Two proposed lower bounds for one electron and charges 5 and 3/2 at R = 0.12

In atomic units and in the continuum, h = −∇²/2 − 5/r₁ − 3/(2r₂), with the centres fixed 0.12 apart. E is its lowest level.
Test these claims.
(a) exp(−5r₁ − 3r₂/2) has the local energy −109/8 − (15/2)·cos θ, with θ the angle at the electron. Where r₁ = r₂ = 0.12, θ = 60°, and the electron is mostly closer, so E ≥ −109/8 − 15/4.
(b) By Teller's theorem the total energy, with the repulsion (15/2)/0.12, is at least that of the separated parts, so E ≥ −25/2 − (15/2)/0.12.

Final and intermediate bounds are rounded outwards (lower ones down, upper ones up), with their coefficients and those of P rounded in the safe direction. The gap comes from the printed bounds.

1. A bound that holds. Put ξ = (r₁ + r₂)/0.12, η = (r₂ − r₁)/0.12, x = (1 − η)/2 and ψ = (ξ + c)^σ·e^(βη − pξ)P(x), with σ = 0.78/(2p) − 1. Then hψ/ψ + 2p²/0.12² = (GP/P − f)/(2r₁r₂), where y = 1/(ξ + c),
f = σ[2pc + σ + 1 − 2(p(c² − 1) + cσ)y + (σ − 1)(c² − 1)y²] and GP = x(1 − x)(4(p² − β²)P + 4βP′ − P″) + (1 − 2x)((2β − 0.42)P − P′).
By Barta's inequality, P > 0 and GP ≥ P·max f prove that h is at least −2p²/R², with R the distance between the centres. P comes from the power series, and a polynomial is nonnegative on [0, 1] if its coefficients' running sums are.
At p = 0.378, σ = 0.78/0.756 − 1 ≈ 0.031746, and c = 1 gives f ≤ 0.0568 − 0.0020y ≤ 0.0568 for 0 < y ≤ 1/2.
With β = 0.175, P = 1 − 0.13x + 0.06x² has GP − 0.0568P = 0.0032 + 0.01452x + 0.00178132x² + 0.00971684x³ − 0.02694216x⁴, with running sums 0.0032, 0.01772, 0.01950132, 0.02921816, 0.002276.
So E ≥ −2·0.378²/0.12² = −19.845.

2. A trial state. Take e^(−0.37ξ)Y with Y = 1 + 0.2η + 0.04η². The volume element is (ξ² − η²)dξ dη. So for charges Z₁ and Z₂ and a decay rate w in ξ, ⟨h⟩ = 2⟨w²(ξ² − 1) + (1 − η²)Y′²/Y² − R(Z₁ + Z₂)ξ − R(Z₁ − Z₂)η⟩/(R²⟨ξ² − η²⟩), with separate averages over ξ and η. The weight e^(−0.74ξ) on ξ > 1 gives ⟨ξ⟩ = 87/37 and ⟨ξ²⟩ = 10069/1369. Also
Y² = 1 + 0.4η + 0.12η² + 0.016η³ + 0.0016η⁴ and (1 − η²)Y′² = 0.04 + 0.032η − 0.0336η² − 0.032η³ − 0.0064η⁴.
The weight Y² has mean 1.04032 on |η| < 1, and gives ⟨η⟩ = 1280/9753, ⟨η²⟩ = 23465/68271 and ⟨(1 − η²)Y′²/Y²⟩ = 86/3251. So
⟨h⟩ ≈ 2(0.37²·6.355 + 0.0264534 − 0.78·2.35135 − 0.42·0.131242)/(0.12²(7.35500 − 0.343704)), and ⟨h⟩ ≤ −19.665.

3. The claims.
(a) comes to −17.375, and is false: the trial state lies at least 2.29 below it. Barta's bound needs the least local energy anywhere, however unlikely the place. On the axis beyond either centre θ = 0, which gives −169/8.
(b) comes to −75. That's true, as E ≥ −19.845, but the argument fails. Teller's theorem is about the Thomas–Fermi functional, not the Schrödinger equation.

Result: −19.845 ≤ E ≤ −19.665. The gap is 0.92% of the trial state's total binding, 19.665.